Relaxation of a shock in a biased exclusion process with up to 3 particles a site

A particle hops from a site with a to a neighbour with b at rate u(a)v(b) times 2/3 to the right and 1/3 to the left, where u(1…3) = 1, 1, 3 and v(0…2) = 1, 1, 2. Detailed balance makes minus the generator similar to a symmetric H = Σhᵢ on the infinite chain. Bound Δ, the infimum of its positive spectrum over finite changes to the empty chain, the full chain and the kink that is empty on the left and full on the right.

All bounds are rounded outwards (lower ones down, upper ones up). The percentage width comes from the printed bounds, as does the percentage after “more than”, which is rounded up.

By occupations, minus the generator has these nonzero blocks on one bond:
01 10: [[1,−1], [−2,2]]/3, eigenvalues 0, 1
02 11 20: [[1,−1,0], [−2,3,−1], [0,−2,2]]/3, characteristic polynomial x(9x² − 18x + 7), eigenvalues 0, (3 − √2)/3, (3 + √2)/3
03 12 21 30: [[3,−3,0,0], [−4,5,−1,0], [0,−2,4,−2], [0,0,−6,6]]/3, characteristic polynomial x(x − 3)(3x² − 9x + 4), eigenvalues 0, (9 − √33)/6, (9 + √33)/6, 3
13 22 31: [[3,−3,0], [−4,6,−2], [0,−6,6]]/3, characteristic polynomial x(3x² − 15x + 16), eigenvalues 0, (15 − √33)/6, (15 + √33)/6
23 32: [[2,−2], [−4,4]], eigenvalues 0, 6
The largest eigenvalue of any block is at most 6. The slowest blocks on two bonds are
001 010 100: [[1,−1,0], [−2,3,−1], [0,−2,2]]/3, characteristic polynomial x(9x² − 18x + 7), eigenvalues 0, (3 − √2)/3, (3 + √2)/3
002 011 020 101 110 200: [[1,−1,0,0,0,0], [−2,4,−1,−1,0,0], [0,−2,3,0,−1,0], [0,−2,0,3,−1,0], [0,0,−2,−2,5,−1], [0,0,0,0,−2,2]]/3, eigenvalues 0, 1/3, 2/3, 1, 5/3, …
3 particles: eigenvalues 0, 0.337, 0.739, 0.887, 1.16, …
4 particles: eigenvalues 0, 0.451, 0.833, 1.25, 1.41, …
5 particles: eigenvalues 0, 0.495, 0.859, 1.60, 1.85, …
6 particles: eigenvalues 0, 0.587, 1.18, 2.04, 2.33, …
133 223 232 313 322 331: [[3,−3,0,0,0,0], [−4,12,−6,−2,0,0], [0,−12,18,0,−6,0], [0,−6,0,9,−3,0], [0,0,−12,−4,18,−2], [0,0,0,0,−6,6]]/3, characteristic polynomial x(x − 2)(3x⁴ − 60x³ + 389x² − 948x + 672), eigenvalues 0, 1.19, 2, 3.54, 5.39, …

Upper bounds. A lone particle or hole has the band w(1 − (2√2/3)cos k), with w = 1 or 6, so Δ ≤ 0.0571910. A kink's sector has exactly one zero mode, so by min–max the second level of any truncation is at least Δ. The configurations …00133…, …001033…, …002233…, …0010033…, …0011233…, …003133…, …0023233… give [[4,−1,−3,0,0,0,0], [−2,6,0,−1,−3,0,0], [−4,0,13,0,−1,−2,−6], [0,−2,0,6,0,0,0], [0,−4,−2,0,15,0,0], [0,0,−6,0,0,12,0], [0,0,−12,0,0,0,25]]/3, whose lowest level is about 0.504 and whose second is at most 1.48. A droplet, a few particles in the empty chain or holes in the full one, has no zero mode, so its first level counts. It is taken up to translation, at k = 0. Keeping more and more configurations:
sector of | configurations kept | Δ ≤ | seconds, including any abandoned larger truncations
…0033… | 5, 22, 198 | 2.38, 1.02, 0.426 | 0.7
…00133… | 7, 27, 232 | 1.48, 0.846, 0.400 | 0.7
…00233… | 7, 27, 232 | 1.57, 0.902, 0.405 | 0.8
…00200… | 3, 5, 9, 15, 31 | 0.270, 0.170, 0.128, 0.116, 0.112 | 0.05
…00300… | 6, 15, 45, 120, 496 | 0.475, 0.282, 0.196, 0.172, 0.164 | 1
…003100… | 10, 31, 122, 441 | 0.804, 0.442, 0.291, 0.239 | 1
…33133… | 3, 5, 9, 15, 31 | 1.48, 0.938, 0.701, 0.644, 0.631 | 0.04
…33033… | 6, 15, 45, 120, 496 | 1.71, 1.21, 0.916, 0.846, 0.835 | 0.9
…330233… | 10, 31, 122, 441 | 2.10, 1.49, 1.12, 1.01 | 1

Lower bounds. Let εₘ be the least nonzero level of m consecutive terms with open ends. Terms more than 1 apart commute, so their products are ≥ 0, and ‖h‖ ≤ 6. Squaring the block and adding its translates, as Knabe did, then gives Δ ≥ (mεₘ − 6)/(m − 1), which no length below makes positive. More flexibly, a semidefinite program makes Σᵢⱼhᵢhⱼ/(m − |i − j|) − γΣhᵢ/m + Y⊗1 − 1⊗Y ≥ 0 on the block, where Y acts on the excited states of m − 1 terms, within each class of strings that they connect. Over all translates Y cancels and only distant products are missing, so H² ≥ γH and Δ ≥ γ.
m | largest matrix | εₘ ≥ | particles in it | unknowns in Y | γ | seconds
2 | 12 | 1/3 | 2 | 14 | 0.0322 | 0.04
3 | 44 | 0.2372 | 2 | 258 | 0.0571909 | 0.2
4 | 155 | 0.1835 | 2 | – | not run | 0.07
5 | 580 | 0.1505 | 2 | – | not run | 1

What mattered at m = 3. Each version of that inequality is limited by a worst block state (uncertified), whose products at distance 0, 1, … add up to about the best γ, in units of its energy. With Y = 0 it has 41, 42, 17% of its energy on successive terms, whereas Y forces equal shares.
version | % of its energy in the leading parts of h, by particles n on the bond | products by distance | γ
Y = 0 | n = 4: 38, n = 5: 34, n = 3: 28 | 3.104, −3.643, 0.003 | none
no products beyond distance 1 | n = 1: 100 | 1.0000, −0.9428 | 0.0571909
full | n = 1: 100 | 1.0000, −0.9428, ≈0 | 0.0571909

So 0.0571909 ≤ Δ ≤ 0.0571910, a width of under 0.001% of the upper bound. No kink or droplet has a positive level more than 0.00018% below the lower of the lone particle's and hole's bands.